Two proposed lower bounds for BLi⁷⁺ at R = 0.5

In atomic units and in the continuum, h = −∇²/2 − 5/r₁ − 3/r₂, with the centres fixed 0.5 apart. E is its lowest level.
Test these claims.
(a) The 1s orbital of the first centre is that atom's exact ground state, so perturbing it to first order gives E ≥ −25/2 − 3·(1 − 3.5·e^(−5))/0.5.
(b) By Teller's theorem the total energy, with the repulsion 15/0.5, is at least that of the separated parts, so E ≥ −25/2 − 15/0.5.

Final and intermediate bounds are rounded outwards (lower ones down, upper ones up) unless marked otherwise, with their coefficients and those of P rounded in the safe direction. The gap comes from the printed bounds.

1. A bound that holds. Put ξ = (r₁ + r₂)/0.5, η = (r₂ − r₁)/0.5, x = (1 − η)/2 and ψ = (ξ + c)^σ·e^(βη − pξ)P(x), with σ = 4/(2p) − 1. Then hψ/ψ + 2p²/0.5² = (GP/P − f)/(2r₁r₂), where y = 1/(ξ + c),
f = σ[2pc + σ + 1 − 2(p(c² − 1) + cσ)y + (σ − 1)(c² − 1)y²] and GP = x(1 − x)(4(p² − β²)P + 4βP′ − P″) + (1 − 2x)((2β − 1)P − P′).
By Barta's inequality, P > 0 and GP ≥ P·max f prove that h is at least −2p²/R², with R the distance between the centres. P comes from the power series, and a polynomial is nonnegative on [0, 1] if its coefficients' running sums are.
At p = 1.55, σ = 4/3.1 − 1 ≈ 0.29032, and c = 0.9 gives f ≤ 1.185 + 0.020y + 0.040y² ≤ 1.207 for 0 < y ≤ 1/1.9.
With β = 0.7, P = 1 − 0.81x + 0.9x² − 0.14x³ + 0.29x⁴ + 0.08x⁵ has GP − 1.207P = 0.003 + 0.01567x + 0.0432x² − 0.06152x³ + 0.14597x⁴ + 3.26494x⁵ − 2.7905x⁶ − 0.612x⁷, with running sums 0.003, 0.01867, 0.06187, 0.00035, 0.14632, 3.41126, 0.62076, 0.00876.
So E ≥ −2·1.55²/0.5² = −19.22.

2. A trial state. Take e^(−1.42ξ)Y with Y = 1 + 0.7η + 0.6η² + 0.2η³. The volume element is (ξ² − η²)dξ dη. So for charges Z₁ and Z₂ and a decay rate w in ξ, ⟨h⟩ = 2⟨w²(ξ² − 1) + (1 − η²)Y′²/Y² − R(Z₁ + Z₂)ξ − R(Z₁ − Z₂)η⟩/(R²⟨ξ² − η²⟩), with separate averages over ξ and η. The weight e^(−2.84ξ) on ξ > 1 gives ⟨ξ⟩ = 96/71 and ⟨ξ²⟩ = 9841/5041. Also
Y² = 1 + 1.4η + 1.69η² + 1.24η³ + 0.64η⁴ + 0.24η⁵ + 0.04η⁶ and (1 − η²)Y′² = 0.49 + 1.68η + 1.79η² − 0.24η³ − 1.92η⁴ − 1.44η⁵ − 0.36η⁶.
The weight Y² has mean 17819/10500 on |η| < 1, and gives ⟨η⟩ = 7864/17819, ⟨η²⟩ = 24167/53457 and ⟨(1 − η²)Y′²/Y²⟩ = 6838/17819. So
⟨h⟩ ≈ 2(1.42²·0.95219 + 0.383748 − 4·1.35211 − 0.441327)/(0.5²(1.95219 − 0.452083)), and ⟨h⟩ ≤ −18.910.

3. The claims.
(a) comes to −18.359 (rounded down), and is false: the trial state lies at least 0.551 below it. E is concave in the second charge, so its tangent is an upper bound.
(b) comes to −42.5. That's true, as E ≥ −19.22, but the argument fails. Teller's theorem is about the Thomas–Fermi functional, not the Schrödinger equation.

Result: −19.22 ≤ E ≤ −18.91. The gap is 1.6% of the trial state's total binding, 18.91.